Si–H stretches of bromosilane with 2 quanta

In bromosilane (SMILES [SiH3]Br), take 3 Si–H bonds that share their Si atom, and no other motion. With Δrᵢ a bond's extension and Morse parameters a = 1.47 Å⁻¹, let xᵢ = aᵢΔrᵢ ∈ ℝ, pᵢ = −i∂/∂xᵢ and yᵢ = 1 − exp(−xᵢ). Masses, angles and B3LYP/def2-SVP force constants, rounded, give in cm⁻¹

H = 37.4(p₁² + p₂² + p₃²) − 0.9(p₁p₂ + p₁p₃ + p₂p₃) + 33900(y₁² + y₂² + y₃²) + 570(y₁y₂ + y₁y₃ + y₂y₃).

With eigenvalues E₀ ≤ E₁ ≤ … counted by multiplicity, enclose the cluster E₄ to E₉, in which the bonds share 2 quanta. All claims are about this model, not about experiment.

Bounds, including derived ones and the highest Ritz value, are rounded outwards (lower ones down, upper ones up), and the fraction paid for each cross term is rounded up. Percentages come from the printed numbers.

Uncoupled, the Morse levels are 2251.986(v + ½) − 37.4(v + ½)². In products of those states the cluster's diagonal energies are 7631.2 for |200⟩, |020⟩, |002⟩; 7706.7 for |110⟩, |101⟩, |011⟩. Moving one quantum gives elements such as ⟨200|H|110⟩ = −5.3 and ⟨110|H|101⟩ = −3.9; for harmonic bonds 1 and 2 with a single quantum it would be −0.45·30.11 + 285/30.11 = −4.1, where 30.11 is √(33900/37.4). The eigenvalues of this block are the usual local-mode estimate, and are not bounds.

To count levels, pay for each cross term out of its two squares (2|ab| ≤ a² + b²). That leaves 0.974 of the pᵢ² terms and 0.982 of the yᵢ² terms, so H is at least a sum of Morse oscillators with levels 2202.424(v + ½) − 36.4276(v + ½)². It gives E₄ ≥ 7462.5, which is 166 too low. But it has just 10 states with at most 2 quanta, and the lowest of the others, |003⟩, proves E₁₀ ≥ 9446.4.

That is 1735 above the highest Ritz value in those 10 products, 7710.91, so Temple's inequality, with that Ritz vector's variance, gives E₉ ≥ 7709.18. For the other levels it would divide by spacings inside the cluster. Lehmann's method needs only the outer gap: if (H − λ)(H − 9446.4) is negative on a j-dimensional space, then E_(10−j) > λ. The table gives the distance between Lehmann's and Ritz's bounds before rounding (but with their floating-point margins), for three levels and for the widest in the cluster, which is also given relative to the cluster's spread of 81.8.

quanta in the basis | functions | E₀ | E₄ | E₉ | widest | widest/spread | time
≤ 2 | 10 | 0.017 | 2.2 | 1.7 | 3.1 | 3.8% | 40 ms
≤ 4 | 35 | 8.3×10⁻⁵ | 0.24 | 0.16 | 0.27 | 0.33% | 60 ms
≤ 6 | 84 | 8.8×10⁻⁷ | 0.0019 | 0.0016 | 0.0019 | 0.0023% | 100 ms
≤ 8 | 165 | 1.2×10⁻⁷ | 3.0×10⁻⁵ | 2.2×10⁻⁵ | 3.0×10⁻⁵ | 3.7×10⁻⁵% | 400 ms

The best enclosures are 3350.04679 ≤ E₀ ≤ 3350.04680 and the following. The last column is the Ritz state's weight on products with all quanta in one bond, uncertified.

level | enclosure | block's eigenvalue | which is | weight
E₄ | [7628.39688, 7628.39692] | 7629.332 | too high | 0.98
E₅, E₆ | [7630.15584, 7630.15588] | 7630.999 | too high | 1.00
E₇ | [7699.58988, 7699.58992] | 7700.542 | too high | 0.02
E₈, E₉ | [7710.20459, 7710.20463] | 7710.896 | too high | 0.005

The same calculation encloses the lower clusters. The lowest 3 levels of a cluster span [11.982, 11.983] with 1 quantum and [1.7589, 1.7590] with 2. So for these Si–H bonds the span provably shrinks from 1 to 2 quanta.

Gaps and ratios use the printed bounds unless stated. Intermediate decimals and uncertified values are each rounded from full precision.